Weighted clusters for the spin-1/2 XXZ model on the frustrated bilayer kagome lattice, J = (0.4, 1, 1), Δ = 0.5

Spins 1/2 sit on the infinite frustrated bilayer kagome lattice. Its 2D cell has six sites (A1 to A6), and A3(−1,1) is A3 shifted by (−1,1) cells. Each cell's 27 bonds form three symmetry classes:
class 1, J₁ = 0.4: A1–A3, A1–A3(−1,1), A1–A5, A1–A5(0,1), A2–A4, A2–A4(1,−1), A2–A6, A2–A6(1,0), A3–A5, A3–A5(1,0), A4–A6, A4–A6(0,1) (in a layer, making separate nets)
class 2, J₂ = 1: A1–A4, A2–A3, A5–A6 (rungs, making dimers)
class 3, J₃ = 1: A1–A2, A1–A2(−1,1), A1–A6, A1–A6(0,1), A2–A5, A2–A5(1,0), A3–A4, A3–A4(1,−1), A3–A6, A3–A6(1,0), A4–A5, A4–A5(0,1) (diagonals between the layers, making a connected net)
H = Σ J (SˣᵢSˣⱼ + SʸᵢSʸⱼ + Δ SᶻᵢSᶻⱼ) counts each bond once, with Δ = 0.5 and ħ = 1. Bound the ground-state energy per site, e.

Bounds are rounded outwards (lower ones down, upper ones up). Gaps and percentages come from the printed numbers.

Let t₁, t₂, t₃ be the means of ⟨SˣSˣ + SʸSʸ⟩ over each class and z₁, z₂, z₃ those of ⟨SᶻSᶻ⟩ over each class. Then e = 0.8 t₁ + 0.5 t₂ + 2t₃ + 0.4 z₁ + 0.25 z₂ + z₃. One bond splits by its total Sᶻ, with levels −0.25, 0.15, 0.05 in class 1; −0.625, 0.375, 0.125 in classes 2 and 3. Term by term, e ≥ −2 × 0.25 − (5/2) × 0.625 = −2.0625.

Any state bounds e from above. These repeat a unit along the given cell vectors, perhaps with commuting or disjoint gates on top, so that interval arithmetic can evaluate them on the infinite lattice.
optimized unit | repeated by | e ≤
six unentangled spins | (1,0) (0,1) | −0.425 + 10⁻⁶
six spins with 27 commuting gates exp(−iθSᶻSᶻ), one a bond, in local axes | (1,0) (0,1) | −0.5254
one 16-site and one 8-site cluster | (2,−2) (1,1) | −0.5065
one 12-site cluster joined by three 4-site gates | (1,0) (1,−2) | −0.5313

For Anderson's cluster bound, spread one cell's total couplings, 4.8 for t₁, 3 for t₂, 12 for t₃, 2.4 for z₁, 1.5 for z₂ and 6 for z₃, over the matching terms in a cluster, to make an operator W. Averaged over its symmetry copies, ⟨W⟩ = 6e in the ground state, so e ≥ λ/6 for its lowest eigenvalue λ. The weights can be tuned, and other terms added with weights that cancel over equivalent places, since neither changes that average. These are six of 50 clusters tried with tuned weights, each the best trade-off of bound and simplicity in its size range, except II, picked as a weaker contrast:
I, a triangle with two of its eleven neighbours: A1, A2, A4, A6, A6(0,1)
II, a 6-site simplex: A1, A2, A3, A4, A5, A6
III, a triangle with four of its eleven neighbours: A1, A2, A4, A6, A3, A6(0,1), A2(−1,1)
IV, a 5-site simplex with four of its 13 neighbours: A1, A2, A4, A5, A6, A2(−1,0), A2(−1,1), A4(0,−1), A6(0,1)
V, a class-1 triangle with nine of its 15 neighbours: A1, A3, A5, A2, A4, A6, A1(0,−1), A3(−1,0), A5(1,0), A5(0,1), A1(1,−1), A3(−1,1)
VI, a tetrahedron with its ten neighbours: A1, A2, A3, A4, A5, A6, A5(1,0), A5(0,1), A6(1,0), A6(0,1), A1(1,−1), A2(−1,1), A3(−1,1), A4(1,−1)

The table has certified lower bounds on e, with the number of free weights in brackets. The gap is from a row's best bound to the best trial state's energy, relative to that energy's magnitude, 0.5313.
cluster | sites | bonds by class | equal weights | tuned weights | added pair terms | added four-site terms | gap | seconds
I | 5 | 4+1+3 | −0.7694 | −0.6495 (10) | none free | −0.6426 (19) | 21% | 0.1
II | 6 | 6+3+6 | −0.7420 | none free | none free | none free | 40% | 0.2
III | 7 | 7+2+6 | −0.6462 | −0.5859 (24) | −0.5859 (28) | −0.5826 (159) | 9.7% | 0.7
IV | 9 | 10+2+8 | −0.5960 | −0.5822 (16) | −0.5822 (20) | not run | 9.6% | 0.6
V | 12 | 15+3+12 | −0.5898 | −0.5746 (8) | none free | not run | 8.1% | 2
VI | 14 | 18+7+18 | −0.6303 | −0.5691 (22) | −0.5651 (30) | not run | 6.4% | 23
On VI, tuned weights close 62% of the gap from −0.6303 and added pair terms 4.0%. The 5 sites of I beat the 6 of II by 0.0994.

Number the sites of V from 1 to 12. Each row's terms share its weight evenly.
for | terms | equal weight | mean in a ground state of that W | tuned weight
t₁ | 1–2, 1–3, 2–3 | 0.96 | 0.240 | 4.13
t₁ | 1–10, 1–12, 2–9, 2–11, 3–7, 3–8 | 1.92 | 0.226 | −0.82
t₁ | 4–5, 4–6, 5–6 | 0.96 | 0.175 | 0.14
t₁ | 7–8, 9–11, 10–12 | 0.96 | 0.270 | 1.35
t₂ | 1–5, 2–4, 3–6 | 3 | −0.245 | 3
t₃ | 1–4, 1–6, 2–5, 2–6, 3–4, 3–5 | 6 | −0.267 | 7.48
t₃ | 4–9, 4–11, 5–10, 5–12, 6–7, 6–8 | 6 | −0.303 | 4.52
z₁ | 1–2, 1–3, 2–3 | 0.48 | 0.005 | 2.08
z₁ | 1–10, 1–12, 2–9, 2–11, 3–7, 3–8 | 0.96 | 0.0001 | −0.86
z₁ | 4–5, 4–6, 5–6 | 0.48 | 0.013 | 0.59
z₁ | 7–8, 9–11, 10–12 | 0.48 | −0.020 | 0.59
z₂ | 1–5, 2–4, 3–6 | 1.5 | −0.054 | 1.5
z₃ | 1–4, 1–6, 2–5, 2–6, 3–4, 3–5 | 3 | −0.056 | 2.65
z₃ | 4–9, 4–11, 5–10, 5–12, 6–7, 6–8 | 3 | −0.076 | 3.35
Equal weights let t₁ be 0.175 on 4–5 but 0.270 on the equivalent 7–8. Tuning gives these two terms the weights 0.047 and 0.45, and both means become 0.205 in a mixture of the tuned W's lowest states. For total Sᶻ = 0, 1, 2, 3, 4, W's lowest levels are −3.4481, −3.4302, −3.3741, −3.2667, −2.0825, and no other sector goes below the least of them. With these rounded weights, interval Cholesky factorization proves W ≥ −3.4481, so e ≥ −0.5747. The table's −0.5746 comes from a separate certificate, with the weights tuned to seven decimals.

The best lower bound is the table's entry for VI with added pair terms, whose certificate isn't printed. So −0.5651 ≤ e ≤ −0.5313, which is 0.1063 to 0.1401 below the unentangled state's −0.425.
uncertified mean | optimum of cluster VI | best trial state | difference × coefficient in e
t₁ | 0.1910 | 0.2023 | 0.0090
t₂ | −0.2394 | −0.2629 | −0.0118
t₃ | −0.2605 | −0.2498 | 0.0214
z₁ | 0.0224 | 0.0154 | −0.0028
z₂ | −0.0608 | −0.0610 | −0.0001
z₃ | −0.0710 | −0.0530 | 0.0180
The last column adds up to 0.0337, which differs from cluster VI's gap of 0.0338 owing to rounding.

Retuning cluster V, without added terms, at other values of Δ gives these bounds, beside some of its uncertified means:
Δ | e ≥ | z₁ | z₂ | z₃
−0.1 | −0.4957 | 0.004 | −0.04 | −0.05
0.1 | −0.5204 | 0.01 | −0.05 | −0.05
0.3 | −0.5468 | 0.01 | −0.05 | −0.06
0.7 | −0.6039 | 0.01 | −0.06 | −0.06
0.9 | −0.6365 | 0.04 | −0.08 | −0.09
1.3 | −0.7340 | 0.13 | −0.15 | −0.16
Used as a trial state at another Δ, the original ground state has energy e + (0.8 z₁ + 0.5 z₂ + 2z₃)(Δ − 0.5), which can't be below that row's bound. Since e ≤ −0.5313, Δ = 1.3 gives 0.8 z₁ + 0.5 z₂ + 2z₃ ≥ (−0.7340 + 0.5313)/0.8 ≥ −0.254 and Δ = −0.1 gives 0.8 z₁ + 0.5 z₂ + 2z₃ ≤ (−0.4957 + 0.5313)/(−0.6) ≤ −0.059.